The best order of 7 unequal ions in a quartic well

7 classical particles move on the x axis: 3 of kind A (charge q = 3, trap energy 0.75x⁴), 1 of kind B (charge q = 4, trap energy x⁴) and 3 of kind C (charge q = 9, trap energy 2.25x⁴). A pair at distance r adds qq′/r. Find the order in the ground state, and enclose its energy E₀.

Bounds, including the cost of other orders, are rounded outwards (lower ones down, upper ones up), and the closest rival's energy down and its slack up. Percentages come from the printed bounds.

In a fixed order each pair energy is convex in x′ − x, so it lies above its tangent at trial positions, a constant force qq′/r². The particles then decouple. With G the net force on one from the others, minimizing qx⁴/4 − Gx gives E ≥ E_trial − Σ [qx⁴/4 − Gx + ¾(G⁴/q)^(1/3)] for that whole order. Take ACBACCA at −2.548, −1.717, −0.858, −0.246, 0.596, 1.721, 2.554. For each later particle, a row gives the distance, the pair energy and the force on that particle.
A₁ | 0.831, 32.49097, 39.099 | 1.69, 7.10059, 4.202 | 2.302, 3.90964, 1.698 | 3.144, 8.58779, 2.731 | 4.269, 6.32467, 1.482 | 5.102, 1.76401, 0.346
C₂ | 0.859, 41.9092, 48.788 | 1.471, 18.35486, 12.478 | 2.313, 35.01946, 15.14 | 3.438, 23.56021, 6.853 | 4.271, 6.3217, 1.48
B₃ | 0.612, 19.60784, 32.039 | 1.454, 24.75928, 17.028 | 2.579, 13.9589, 5.413 | 3.412, 3.517, 1.031
A₄ | 0.842, 32.06651, 38.084 | 1.967, 13.72649, 6.978 | 2.8, 3.21429, 1.148
C₅ | 1.125, 72, 64 | 1.958, 13.78958, 7.043
C₆ | 0.833, 32.41297, 38.911
particle | G | qx³ | slack
A₁ | −49.558 | −49.627 | 4.1×10⁻⁵
C₂ | −45.64 | −45.557 | 4.3×10⁻⁵
B₃ | −2.521 | −2.527 | 1.7×10⁻⁶
A₄ | 0.005 | −0.045 | 0.0044
C₅ | 1.94 | 1.905 | 6.2×10⁻⁵
C₆ | 45.815 | 45.876 | 2.3×10⁻⁵
A₇ | 49.959 | 49.979 | 3.3×10⁻⁶
The rows' pair energies sum to 60.17767 + 125.16543 + 61.84302 + 49.00729 + 85.78958 + 32.41297, and the trap adds 103.64581. The minimum for ACBACCA is therefore in [518.0371, 518.0418].

trial for ACBACCA | lower | upper | gap/E₀
equal spacing 0.9 from −2.8, matched to the equilibrium | 344 | 533 | 36%
equilibrium rounded to 0.1 | 474 | 520 | 8.9%
equilibrium rounded to 0.01 | 517.12 | 518.05 | 0.18%
equilibrium rounded to 0.001 | 518.0371 | 518.0418 | 0.00091%

The closest rival, ACACBCA, taken at −2.55, −1.719, −0.91, −0.07, 0.843, 1.718, 2.549, has the unbalanced forces 0.039, −0.051, 0.029, −0.014, 0.08, −0.129, 0.053, so it can't go below its energy less its slack, 518.148 − 0.002 = 518.146. Certifying all 70 orders (up to reflection) at their equilibria, in interval arithmetic, took 0.09 s. The table has the lowest 14 and the highest two.
rank | order | spacings | E, at least
1 | ACBACCA | 0.83, 0.86, 0.61, 0.84, 1.12, 0.83 | 518.0417
2 | ACACBCA | 0.83, 0.81, 0.84, 0.91, 0.87, 0.83 | 518.148
3 | ACABCCA | 0.83, 0.79, 0.61, 0.91, 1.13, 0.83 | 518.214
4 | ACACACB | 0.83, 0.81, 0.84, 0.85, 0.82, 0.88 | 518.495
5 | ACCAACB | 0.83, 1.12, 0.84, 0.55, 0.80, 0.88 | 518.539
6 | ACAACCB | 0.83, 0.79, 0.55, 0.84, 1.14, 0.88 | 518.932
7 | ABCACCA | 0.61, 0.84, 0.85, 0.87, 1.14, 0.84 | 519.13
8 | AACBCCA | 0.55, 0.77, 0.91, 0.94, 1.14, 0.84 | 519.16
9 | ACABACC | 0.82, 0.78, 0.59, 0.60, 0.82, 1.10 | 519.50
10 | ACBAACC | 0.82, 0.84, 0.59, 0.54, 0.81, 1.10 | 519.54
11 | ACCACAB | 0.84, 1.13, 0.87, 0.85, 0.77, 0.59 | 519.67
12 | AACACCB | 0.55, 0.77, 0.84, 0.87, 1.15, 0.88 | 519.73
13 | ACAABCC | 0.82, 0.77, 0.53, 0.59, 0.89, 1.10 | 519.76
14 | AACCBCA | 0.55, 0.78, 1.17, 0.93, 0.88, 0.83 | 519.83
69 | AAABCCC | 0.53, 0.49, 0.56, 0.87, 1.19, 1.12 | 525.25
70 | BAAACCC | 0.57, 0.49, 0.50, 0.80, 1.18, 1.12 | 525.71
The first equilibrium's energy is at most 518.0418. So 518.0417 ≤ E₀ ≤ 518.0418, and the ground state is ACBACCA. Any inequivalent order costs at least 0.10 more, about 0.019% of E₀.